Casimir bounds for Cu₈Cr₂ as a tetrahedron with a site inserted in each edge

Sites 1, 2, 5…10 are Cu²⁺ (s = 1/2); sites 3, 4 are Cr³⁺ (s = 3/2). H = Σ J Sᵢ·Sⱼ over 12 bonds (model values, cm⁻¹):
J = 60 on 1–5, 1–6, 1–7, 2–5, 2–8, 2–9
J = 20 on 3–6, 3–8, 3–10, 4–7, 4–9, 4–10
Bound E₀, the lowest of its 4096 energies, by splitting H into solvable pieces.

Bounds are rounded outwards (lower ones down, upper ones up). Gaps, the slack and its shares come from the printed numbers.

If H is a sum of pieces, E₀ is at least the sum of their lowest eigenvalues. S(A) sums the spins on the sites A, so S(A)² = Σ s(s+1) + 2Σ Sᵢ·Sⱼ. Two such spins of sizes a and b, coupled to c (written a ⊗ b → c), have S(A)·S(B) = [c(c+1) − a(a+1) − b(b+1)]/2. Images are under the 4 symmetries generated by (3 4)(6 7)(8 9) and (1 2)(6 8)(7 9).

Minimizing each bond, E₀ ≥ −6×60×(1/2)×(1/2 + 1) − 6×20×(1/2)×(3/2 + 1) = −420. That would need S₁·S(5,6,7) = −3×0.75 = −2.25, below its minimum −1.25.

A star is a site with some of its neighbours. A linear program shares the couplings among stars:
  40 S₁·S(5,6,7) ≥ −40×(1/2)×(3/2 + 1) = −50; likewise S₂·S(5,8,9)
  20 S₅·S(1,2) ≥ −20×(1/2)×(1 + 1) = −20
  20 S₆·S(1,3) ≥ −20×(1/2)×(2 + 1) = −30; likewise S₇·S(1,4), S₈·S(2,3) and S₉·S(2,4)
  20 S₁₀·S(3,4) ≥ −20×(1/2)×(3 + 1) = −40
Pairs in several pieces get their full J: 40 + 20 = 60 on 1–5, 1–6 (and pairs equivalent by symmetry). So E₀ ≥ −2×50 − 20 − 4×30 − 40 = −280.

Any state's mean energy bounds E₀ from above. A collinear state with 5…10 down satisfies every bond and gives −12×15 = −180. In a coupled state Sᵢ acts as gᵢS(A) (projection theorem), with g = 1 at first. Joining A to B adds the energy K times the product S(A)·S(B), where K = Σ J gᵢgⱼ over the bonds between them:
  Align S(3,4) to 3: g = 1/2.
  Align S(5,6,7) to 3/2: g = 1/3.
  Align S(8,9) to 1: g = 1/2.
  S(3,4) with S₁₀, 3 ⊗ 1/2 → 5/2: product (8.75 − 12 − 0.75)/2 = −2, K = 2×20×(1/2) = 20, energy −40; g scales by (12 − 2)/8.75 = 8/7 and −1/7.
  S₁ with S(5,6,7), 1/2 ⊗ 3/2 → 1: product (2 − 0.75 − 3.75)/2 = −1.25, K = 3×60×(1/3) = 60, energy −75; g scales by (0.75 − 1.25)/2 = −1/4 and 5/4.
  S(1,5,6,7) with S(8,9), 1 ⊗ 1 → 2: product (6 − 2 − 2)/2 = 1, K = 0, energy 0; g scales by 1/2 and 1/2.
  S(1,5…9) with S₂, 2 ⊗ 1/2 → 3/2: product (3.75 − 6 − 0.75)/2 = −1.5, K = 60×(5/24) + 2×60×(1/4) = 42.5, energy −63.75; g scales by (6 − 1.5)/3.75 = 6/5 and −1/5.
  S(1,2,5…9) with S(3,4,10), 3/2 ⊗ 5/2 → 1: product (2 − 3.75 − 8.75)/2 = −5.25, K = 2×20×(1/4)×(4/7) + 2×20×(3/10)×(4/7) = 88/7, energy −66.
So E₀ ≤ −40 − 75 − 63.75 − 66 = −244.75, with S = 1.

method | certified E₀ | relative gap to −261.68
12 bonds | ≥ −420.00 | 61%
+ 22 stars | ≥ −280.00 | 7.0%
+ mixtures of S(A)², S(B)², S(A)·S(B) (0.2 s) | ≥ −280.00 | 7.0%
SDP, ⟨O†O⟩ ≥ 0 for O linear in the spins (17 moments, <0.1 s) | ≥ −471.25 | 80%
SDP, O quadratic (217 moments, 0.1 s) | ≥ −263.87 | 0.84%
collinear | ≤ −180.00 | 31%
coupled | ≤ −244.75 | 6.5%
diagonalization (blocks ≤ 201, <0.1 s) | −261.69 to −261.68 | 0

Uncertified ⟨Sᵢ·Sⱼ⟩, averaged over images, in the ground state (coupled state in brackets): −0.41 (−0.36) on 1–5, −0.39 (−0.40) on 1–6, −1.01 (−0.83) on 3–6, −0.98 (−1.00) on 3–10. The last split's slack, −261.68 + 280 = 18.32, divides among its pieces by how far their means in that state (from unrounded correlations) exceed their minima:
piece | mean | minimum | share with images
20 S₆·S(1,3) | −28.0 | −30 | 44%
40 S₁·S(5,6,7) | −47.18 | −50 | 31%
20 S₅·S(1,2) | −16.25 | −20 | 20%
20 S₁₀·S(3,4) | −39.05 | −40 | 5%

Diagonalization finds S = 1 for the ground state. It puts other total spins, led by 0, above −240.73, so at least 20.95 cm⁻¹ higher.